Effective mass along ∇x from the ground state's density, in a hexagonal lattice with space group P3

In the infinite continuum, H = −∇² + (∇²√ρ)/√ρ has ground state √ρ, where

ρ = 1 − 0.1 C₁ − 0.1 C₂ − 0.08 C₃
C₁ = sin x − sin y − sin(x − y)
C₂ = cos(x + z) + cos(y − z) + cos(x − y − z)
C₃ = sin(2x − y) − sin(x − 2y) − sin(x + y)

The coordinates are the phases of the reciprocal basis vectors, in which ∇² = ∂x² + ∂x∂y + ∂y² + 1.5∂z². For small k along ∇x the lowest band is φ|k|². Bound φ = m/m*, which is also a mean-field condensate's superfluid fraction at this density.

Bounds are rounded outwards (lower ones down, upper ones up). Percentages come from the printed numbers.

For periodic u, the state √ρ exp(iκ(x + u)) has energy κ²J, where J = ⟨ρ|∇(x + u)|²⟩ is a mean over the cell. The best u is exact to order κ², so φ = min J. Subdividing the cell proves 0.44 ≤ ρ ≤ 1.56, so φ ≥ 0.44. By Cauchy–Schwarz, any conserved current also gives a lower bound. A uniform one gives φ ≥ 1/⟨1/ρ⟩ ≥ 0.95. At fixed x, ρ averages to 1 − 0.1 sin x, so the best u(x) gives the harmonic mean of that, φ ≤ 0.995.

Any u has a residual r = ∇·ρ∇(x + u), and correcting it would lower J by exactly ⟨r (−∇·ρ∇)⁻¹ r⟩. Replacing ρ there by its extremes puts the minimum between J − R/0.44 and J − R/1.56, where R = ⟨r (−∇²)⁻¹ r⟩. These 41 waves are needed, with −∇²f = tf:

wave | t | mean square
f₁ = cos x | 1 | 1/2
f₂ = cos(x − y) | 1 | 1/2
f₃ = cos y | 1 | 1/2
f₄ = sin(x + z) | 2.5 | 1/2
f₅ = sin(x − y − z) | 2.5 | 1/2
f₆ = sin(y − z) | 2.5 | 1/2
f₇ = cos(2x − y) | 3 | 1/2
f₈ = cos(x + y) | 3 | 1/2
f₉ = sin x | 1 | 1/2
f₁₀ = sin(x − y) | 1 | 1/2
f₁₁ = sin y | 1 | 1/2
f₁₂ = cos(x + z) | 2.5 | 1/2
f₁₃ = cos(x − y + z) | 2.5 | 1/2
f₁₄ = cos(x − y − z) | 2.5 | 1/2
f₁₅ = cos(y + z) | 2.5 | 1/2
f₁₆ = cos(y − z) | 2.5 | 1/2
f₁₇ = sin(2x − y) | 3 | 1/2
f₁₈ = sin(x + y) | 3 | 1/2
f₁₉ = sin(x − 2y) | 3 | 1/2
f₂₀ = sin 2x | 4 | 1/2
f₂₁ = sin(2x − 2y) | 4 | 1/2
f₂₂ = sin 2y | 4 | 1/2
f₂₃ = cos(2x − y − z) | 4.5 | 1/2
f₂₄ = cos(x + y − z) | 4.5 | 1/2
f₂₅ = cos(2x + z) | 5.5 | 1/2
f₂₆ = cos(2x − z) | 5.5 | 1/2
f₂₇ = cos(2x − 2y + z) | 5.5 | 1/2
f₂₈ = cos(2y + z) | 5.5 | 1/2
f₂₉ = sin(3x − y) | 7 | 1/2
f₃₀ = sin(3x − 2y) | 7 | 1/2
f₃₁ = sin(2x + y) | 7 | 1/2
f₃₂ = sin(x + 2y) | 7 | 1/2
f₃₃ = cos(3x − y + z) | 8.5 | 1/2
f₃₄ = cos(3x − 2y − z) | 8.5 | 1/2
f₃₅ = cos(2x + y + z) | 8.5 | 1/2
f₃₆ = cos(x + 2y − z) | 8.5 | 1/2
f₃₇ = sin 3x | 9 | 1/2
f₃₈ = sin(3x − 3y) | 9 | 1/2
f₃₉ = sin 3y | 9 | 1/2
f₄₀ = sin(4x − 2y) | 12 | 1/2
f₄₁ = sin(2x + 2y) | 12 | 1/2

∇x·∇C₁ = f₁ − 0.5 f₂ − 0.5 f₃, ∇x·∇C₂ = −f₄ − 0.5 f₅ − 0.5 f₆ and ∇x·∇C₃ = 1.5 f₇ − 1.5 f₈. So u = 0 has r = −0.1 f₁ + 0.05 f₂ + 0.05 f₃ + 0.1 f₄ + 0.05 f₅ + 0.05 f₆ − 0.12 f₇ + 0.12 f₈ and R = 0.1²×(1/2)/1 + 0.05²×(1/2)/1 + 0.05²×(1/2)/1 + 0.1²×(1/2)/2.5 + 0.05²×(1/2)/2.5 + 0.05²×(1/2)/2.5 + 0.12²×(1/2)/3 + 0.12²×(1/2)/3 ≈ 0.01530, giving 0.965 ≤ φ ≤ 0.991. Next vary u in f₁, f₇ and f₈.

−∇·(C₁∇f₁) = (1/4) f₁₀ + (1/4) f₁₁ − (3/4) f₁₇ − (3/4) f₁₈ + f₂₀
−∇·(C₂∇f₁) = (1/4) f₁₃ + (1/4) f₁₅ + (3/4) f₂₃ + (3/4) f₂₄ + f₂₅
−∇·(C₃∇f₁) = −(1/4) f₁₀ + (1/4) f₁₁ − (1/2) f₂₁ + (1/2) f₂₂ + (5/4) f₂₉ − (5/4) f₃₁
−∇·(C₁∇f₇) = (3/4) f₉ − (3/4) f₁₀ − (3/2) f₂₀ + (3/2) f₂₁ + (9/4) f₂₉ − (9/4) f₃₀
−∇·(C₂∇f₇) = (3/4) f₁₂ + (3/4) f₁₄ + (3/2) f₂₆ + (3/2) f₂₇ + (9/4) f₃₃ + (9/4) f₃₄
−∇·(C₃∇f₇) = (3/4) f₁₈ + (3/4) f₁₉ − (9/4) f₃₇ − (9/4) f₃₈ + 3 f₄₀
−∇·(C₁∇f₈) = (3/4) f₉ − (3/4) f₁₁ − (3/2) f₂₀ + (3/2) f₂₂ + (9/4) f₃₁ − (9/4) f₃₂
−∇·(C₂∇f₈) = (3/4) f₁₂ + (3/4) f₁₆ + (3/2) f₂₆ + (3/2) f₂₈ + (9/4) f₃₅ + (9/4) f₃₆
−∇·(C₃∇f₈) = −(3/4) f₁₇ + (3/4) f₁₉ + (9/4) f₃₇ + (9/4) f₃₉ − 3 f₄₁

With coefficients c₁, c₇ and c₈, J = 1 + 0.1 c₁ + 0.12 c₇ − 0.12 c₈ + 0.5 c₁² + 1.5 c₇² + 1.5 c₈². Near its minimum, u = −0.1 f₁ − 0.04 f₇ + 0.04 f₈ has J ≈ 0.99020 and
r = 0.05 f₂ + 0.05 f₃ + 0.1 f₄ + 0.05 f₅ + 0.05 f₆ + 0.0025 f₁₀ − 0.0075 f₁₁ − 0.0025 f₁₃ − 0.003 f₁₄ − 0.0025 f₁₅ + 0.003 f₁₆ + 0.0051 f₁₇ + 0.0051 f₁₈ − 0.01 f₂₀ − 0.002 f₂₁ + 0.002 f₂₂ − 0.0075 f₂₃ − 0.0075 f₂₄ − 0.01 f₂₅ − 0.006 f₂₇ + 0.006 f₂₈ − 0.019 f₂₉ + 0.009 f₃₀ + 0.019 f₃₁ − 0.009 f₃₂ − 0.009 f₃₃ − 0.009 f₃₄ + 0.009 f₃₅ + 0.009 f₃₆ + 0.0144 f₃₇ + 0.0072 f₃₈ + 0.0072 f₃₉ − 0.0096 f₄₀ − 0.0096 f₄₁.
Then R ≈ 0.00569 (its largest parts being 35% from f₄, 22% from f₂ and 22% from f₃), so 0.9772 ≤ φ ≤ 0.9866. The best u has the symmetry of ∇x·∇ρ, and all such waves up to a cutoff give:

symmetrized waves in u | J ≤ | φ ≥ | φ ≤ | width/(1 − φ) | time
26 with t ≤ 3 | 0.98459 | 0.98395 | 0.98441 | 2.9% | 1 ms
82 with t ≤ 7 | 0.98439 | 0.98417 | 0.98433 | 1.0% | 6 ms
190 with t ≤ 13 | 0.9842917 | 0.9842804 | 0.9842885 | 0.052% | 8 ms
342 with t ≤ 19 | 0.9842869 | 0.9842854 | 0.9842865 | 0.0070% | 17 ms

So 1.0159643 ≤ m*/m ≤ 1.0159655. Second order in ρ − 1 gives 1 − 0.01530, which is provably too high, by about 2.6% of 1 − φ. Along ∇z, φ lies in [0.9907, 0.9908], so that direction is lighter.

Changing the modulation gives:

ρ | second order | certified φ
1 − 0.05 C₁ − 0.05 C₂ − 0.04 C₃ | 0.9962 | [0.9961, 0.9962]
1 − 0.1 C₂ − 0.08 C₃ | 0.9922 | [0.9921, 0.9922]
1 − 0.1 C₁ − 0.08 C₃ | 0.9877 | [0.9875, 0.9876]
1 − 0.1 C₁ − 0.1 C₂ | 0.9895 | [0.9892, 0.9893]